A particle in a dodecomino

· A B C ·
D E F G H
I J K L ·

A to L are unit squares. Bound the lowest eigenvalue λ of the continuum −∇² in the lettered region, with ψ = 0 on its walls. Is the five-point finite-difference eigenvalue a bound here?

Bounds are rounded outwards (lower ones down, upper ones up). Gaps and percentages come from the printed bounds.

Enlarging the region lowers λ, so the enclosing 5×3 box gives λ ≥ π²(1/25 + 1/9) ≥ 1.491. Rounding it into a disc of the same area 12 also lowers it (Faber–Krahn), so λ ≥ 2.4048²π/12 ≥ 1.514. Along a wall-to-wall chord of length ℓ, the kinetic energy is at least π²/ℓ² per unit probability. Summed over the axis-parallel chords through a point, 1/ℓ² is 1/25 + 1/9 = 34/225 in E, F and G; 1/16 + 1/9 = 25/144 in J, K and L; 1/9 + 1/9 = 2/9 in A, B and C; 1/25 + 1/4 = 29/100 in D; 1/16 + 1/4 = 5/16 in I; 1/25 + 1 = 26/25 in H. So λ ≥ 34π²/225 ≥ 1.491.

The inscribed 3×3 rectangle ABCEFGJKL gives λ ≤ 2π²/9 ≤ 2.194. A better trial state mixes the normalized ground states of two rectangles, each extended by zero: u₁ on ABCEFGJKL (3×3, level 2.194) and u₂ on DEFGIJKL (4×2, level 3.085). Where they overlap, (∫uᵢuⱼ, ∫∇uᵢ·∇uⱼ) is (0.722, 1.24) for u₁u₂. These are rounded to the safe side, and ψ = 10u₁ + 3u₂ has ∫ψ² ≥ 152.32 and ∫|∇ψ|² ≤ 321.565, so λ ≤ 2.112.

Hersch's method gives each shared edge its own number p, and adds p∫ψ² over that edge to the energy on one side and −p∫ψ² on the other, which changes nothing in total. Each square then separates into intervals with these Robin coefficients at their ends (∞ at walls), and λ is at least the lowest square's level. The table gives each interval's two coefficients and its ground state, with rounded constants and coordinates measured within the square, and adds up the exact levels, each rounded down.

square | x ends: ground state | y ends: ground state | level ≥
A | (∞, −0.3): sin(1.35x) | (−1, ∞): (1−y) | 1.829
B | (0.3, 0.51): cos(0.866x − 0.33) | (−0.61, ∞): sin(1.04(1−y)) | 0.749 + 1.082 = 1.831
C | (−0.51, ∞): sin(1.15(1−x)) | (−0.82, ∞): sin(0.722(1−y)) | 1.333 + 0.520 = 1.853
D | (∞, −1.44): sinh(1.20x) | (0.45, ∞): sin(1.81(1−y)) | −1.442 + 3.290 = 1.848
E | (1.44, −0.27): sin(0.746x + 0.48) | (0.48, 1): cos(1.13y − 0.40) | 0.555 + 1.271 = 1.826
F | (0.27, 0.56): cos(0.872x − 0.30) | (0.57, 0.61): cos(1.04y − 0.50) | 0.759 + 1.072 = 1.831
G | (−0.56, 2.85): sin(0.624(1−x) + 0.22) | (0.82, 0.82): cos(1.20y − 0.60) | 0.389 + 1.438 = 1.827
H | (−2.85, ∞): sinh(2.83(1−x)) | (∞, ∞): sin(πy) | −8.011 + 9.869 = 1.858
I | (∞, −0.88): sin(0.593x) | (∞, −0.45): sin(1.22y) | 0.351 + 1.479 = 1.830
J | (0.88, −0.19): cos(0.650x − 0.93) | (∞, −0.48): sin(1.19y) | 0.422 + 1.407 = 1.829
K | (0.19, 0.52): cos(0.805x − 0.23) | (∞, −0.57): sin(1.09y) | 0.648 + 1.184 = 1.832
L | (−0.52, ∞): sin(1.14(1−x)) | (∞, −0.82): sin(0.722y) | 1.309 + 0.520 = 1.829

Hence λ ≥ 1.826, set by E. Subdividing tightens this. Each row below uses the optimal p on its grid for the lower bound, and Rayleigh–Ritz with piecewise biquadratic functions for the upper one. Graded parts grow as 1:3:5:… from both ends.

parts per side | numbers p | functions | lower | upper | gap/upper | time
1 | 16 | 33 | 1.831 | 1.910 | 4.1% | 6 ms
2 equal | 80 | 161 | 1.855 | 1.900 | 2.4% | 10 ms
4 equal | 352 | 705 | 1.874 | 1.896 | 1.2% | 40 ms
8 equal | 1472 | 2945 | 1.8846 | 1.8943 | 0.51% | 0.1 s
8 graded | 1472 | 2945 | 1.8887 | 1.8935 | 0.25% | 0.1 s
16 graded | 6016 | 12033 | 1.8919 | 1.8933 | 0.074% | 0.6 s

The certificate's 1.826 closes 82% of the gap between Faber–Krahn's 1.514 and the upper bound 1.8933.

On a box, the five-point Laplacian always underestimates λ. On this region it gives, in floating point:

spacing | inner points | eigenvalue | verdict
1/2 | 33 | 1.9146 | too high
1/3 | 85 | 1.9131 | too high
1/4 | 161 | 1.9094 | too high
1/6 | 385 | 1.9043 | too high
1/8 | 705 | 1.9014 | too high
1/12 | 1633 | 1.8984 | too high
1/16 | 2945 | 1.8969 | too high
1/24 | 6721 | 1.8955 | too high

So it is not a lower bound here.